A particle in a polyiamond of 37 triangles

·· ▼A ▲B ▼C ▲D ▼E ·· ·· ··
▼F ▲G ▼H ▲I ▼J ▲K ▼L ▲M ··
▲N ▼O ▲P ▼Q ▲R ▼S ▲T ▼U ▲V
▼W ▲X ▼Y ▲Z ▼a ▲b ▼c ▲d ▼e
·· ▼f ·· ▼g ▲h ▼i ▲j ▼k ··

These equilateral triangles of side 1 are joined along their common edges. Bound the lowest eigenvalue λ₁ of the continuum −∇² with hard walls. Then enclose the next levels.

Bounds are rounded outwards (lower ones down, upper ones up), and the tabulated levels μ are rounded down. Gaps and ratios come from the printed bounds.

The area is 37√3/4, so Faber–Krahn gives λ₁ ≥ 1.134. Along the three lattice directions, chord lengths ℓ are at most (5, 5, 5) in Q; (5, 5, 4) in I, J, P, R, S, T, Y, a, b and c; (5, 4, 4) in H, K, O and Z. Each chord costs at least π²/ℓ², |∇ψ|² is 2/3 of the three squared derivatives' sum, and no triangle, listed or not, has a smaller Σ1/ℓ² than the first, so λ₁ ≥ (2π²/3)(1/25 + 1/25 + 1/25) ≥ 0.7895.

Crouzeix–Raviart functions are linear on each triangle and match only at edge midpoints. Their lowest level μ obeys μu = 16u − 4s, where s sums u over the other edges of an edge's two triangles. By Collatz–Wielandt, the largest s/u for any positive u on the 46 inner edges bounds μ from below:

edge | u | s | s/u ≤
AB | 18 | 23 + 42 = 65 | 3.612
BC | 23 | 18 + 42 + 25 = 85 | 3.696
BH | 42 | 18 + 23 + 49 + 66 = 156 | 3.715
CD | 25 | 23 + 20 + 48 = 91 | 3.640
DE | 20 | 25 + 48 = 73 | 3.650
DJ | 48 | 25 + 20 + 70 + 62 = 177 | 3.688
FG | 26 | 49 + 47 = 96 | 3.693
GH | 49 | 42 + 26 + 47 + 66 = 181 | 3.694
GO | 47 | 26 + 49 + 34 + 63 = 172 | 3.660
HI | 66 | 42 + 49 + 70 + 84 = 245 | 3.713
IJ | 70 | 48 + 66 + 84 + 62 = 260 | 3.715
IQ | 84 | 66 + 70 + 83 + 92 = 311 | 3.703
JK | 62 | 48 + 70 + 41 + 71 = 230 | 3.710
KL | 41 | 62 + 71 + 18 = 151 | 3.683
KS | 71 | 62 + 41 + 87 + 73 = 263 | 3.705
LM | 18 | 41 + 25 = 66 | 3.667
MU | 25 | 18 + 50 + 24 = 92 | 3.680
NO | 34 | 47 + 16 + 63 = 126 | 3.706
NW | 16 | 34 + 23 = 57 | 3.563
OP | 63 | 47 + 34 + 83 + 69 = 233 | 3.699
PQ | 83 | 84 + 63 + 69 + 92 = 308 | 3.711
PY | 69 | 63 + 83 + 47 + 62 = 255 | 3.696
QR | 92 | 84 + 83 + 87 + 87 = 341 | 3.707
RS | 87 | 71 + 92 + 87 + 73 = 323 | 3.713
Ra | 87 | 92 + 87 + 71 + 73 = 323 | 3.713
ST | 73 | 71 + 87 + 50 + 63 = 271 | 3.713
TU | 50 | 25 + 73 + 63 + 24 = 185 | 3.700
Tc | 63 | 73 + 50 + 63 + 46 = 232 | 3.683
UV | 24 | 25 + 50 + 13 = 88 | 3.667
Ve | 13 | 24 + 22 = 46 | 3.539
WX | 23 | 16 + 47 + 19 = 82 | 3.566
XY | 47 | 69 + 23 + 19 + 62 = 173 | 3.681
Xf | 19 | 23 + 47 = 70 | 3.685
YZ | 62 | 69 + 47 + 71 + 41 = 228 | 3.678
Za | 71 | 87 + 62 + 41 + 73 = 263 | 3.705
Zg | 41 | 62 + 71 + 18 = 151 | 3.683
ab | 73 | 87 + 71 + 63 + 50 = 271 | 3.713
bc | 63 | 63 + 73 + 50 + 46 = 232 | 3.683
bi | 50 | 73 + 63 + 25 + 24 = 185 | 3.700
cd | 46 | 63 + 63 + 22 + 22 = 170 | 3.696
de | 22 | 13 + 46 + 22 = 81 | 3.682
dk | 22 | 46 + 22 + 13 = 81 | 3.682
gh | 18 | 41 + 25 = 66 | 3.667
hi | 25 | 50 + 18 + 24 = 92 | 3.680
ij | 24 | 50 + 25 + 13 = 88 | 3.667
jk | 13 | 22 + 24 = 46 | 3.539

So μ ≥ 16 − 4×26/7 = 8/7, from BH and IJ. Liu's bound 1/λ₁ ≤ 1/μ + (0.1893h)² allows for what such functions miss on triangles of side h. With h = 1 it gives λ₁ ≥ 1.097. From above, take a continuous piecewise linear ψ with these values on the lattice with h = 1/2, where dots lie on the wall:

     ·   ·   ·   ·   ·   ·   ·
       ·   2   4   4   2   ·
 ·   ·   ·   6   8   7   ·   ·   ·
   ·   3   8  12  13  11   8   5   ·
     ·   7  13  17  18  16  12   6   ·
   ·   6  12  17  20  20  17  12   6   ·
 ·   3   8  13  18  20  19  16  10   4   ·
   ·   4   7  11  16  17  16  11   6   ·
     ·   2   ·   8  12  12  10   6   ·
       ·   ·   ·   5   6   6   4   ·
         ·       ·   ·   ·   ·   ·

With Σψ² = 7238 and Σψψ′ = 19833 over neighbouring pairs, λ₁ ≤ 32(21714 − 19833)/(21714 + 19833) ≤ 1.449. On finer meshes, the same two methods give:

h | edges | μ | lower | upper | gap/upper | time
1/2 | 203 | 1.29286 | 1.278 | 1.440 | 11% | 10 ms
1/4 | 850 | 1.329 | 1.325 | 1.387 | 4.5% | 20 ms
1/8 | 3476 | 1.3446 | 1.343 | 1.368 | 1.8% | 50 ms
1/16 | 14056 | 1.350856 | 1.3506 | 1.3603 | 0.71% | 1.2 s (also bounding λ₂ to λ₉)

The finest mesh also proves λ₂ ≥ ρ = 2.85. For a normalized trial state u of energy Λ < ρ and a field σ with div σ = −Λu, let η² = ∫|σ − ∇u|². Lehmann–Goerisch gives 1/λ₁ ≤ 1/Λ + ρη²/(Λ²(ρ − Λ)).

degree | triangles | η² | lower | upper Λ | gap/upper | time
2 | 148 | 0.018 | 1.334 | 1.3681 | 2.5% | 10 ms
4 | 148 | 0.0047 | 1.3493 | 1.35832 | 0.66% | 20 ms
2 | 244, graded | 0.00243 | 1.3528 | 1.35752 | 0.35% | 10 ms
4 | 340, graded | 2.2×10⁻⁵ | 1.355375 | 1.3554172 | 0.0031% | 40 ms

With λ₆ ≥ 7.56 and five trial states of degree 4, the matrix form of the same bound gives:

level | Liu, h = 1/16 | lower | upper | upper over λ₁'s
2 | 2.859 | 2.86585 | 2.86594 | 2.11
3 | 3.825 | 3.84326 | 3.84359 | 2.84
4 | 5.300 | 5.31443 | 5.31473 | 3.92
5 | 5.489 | 5.50082 | 5.50100 | 4.06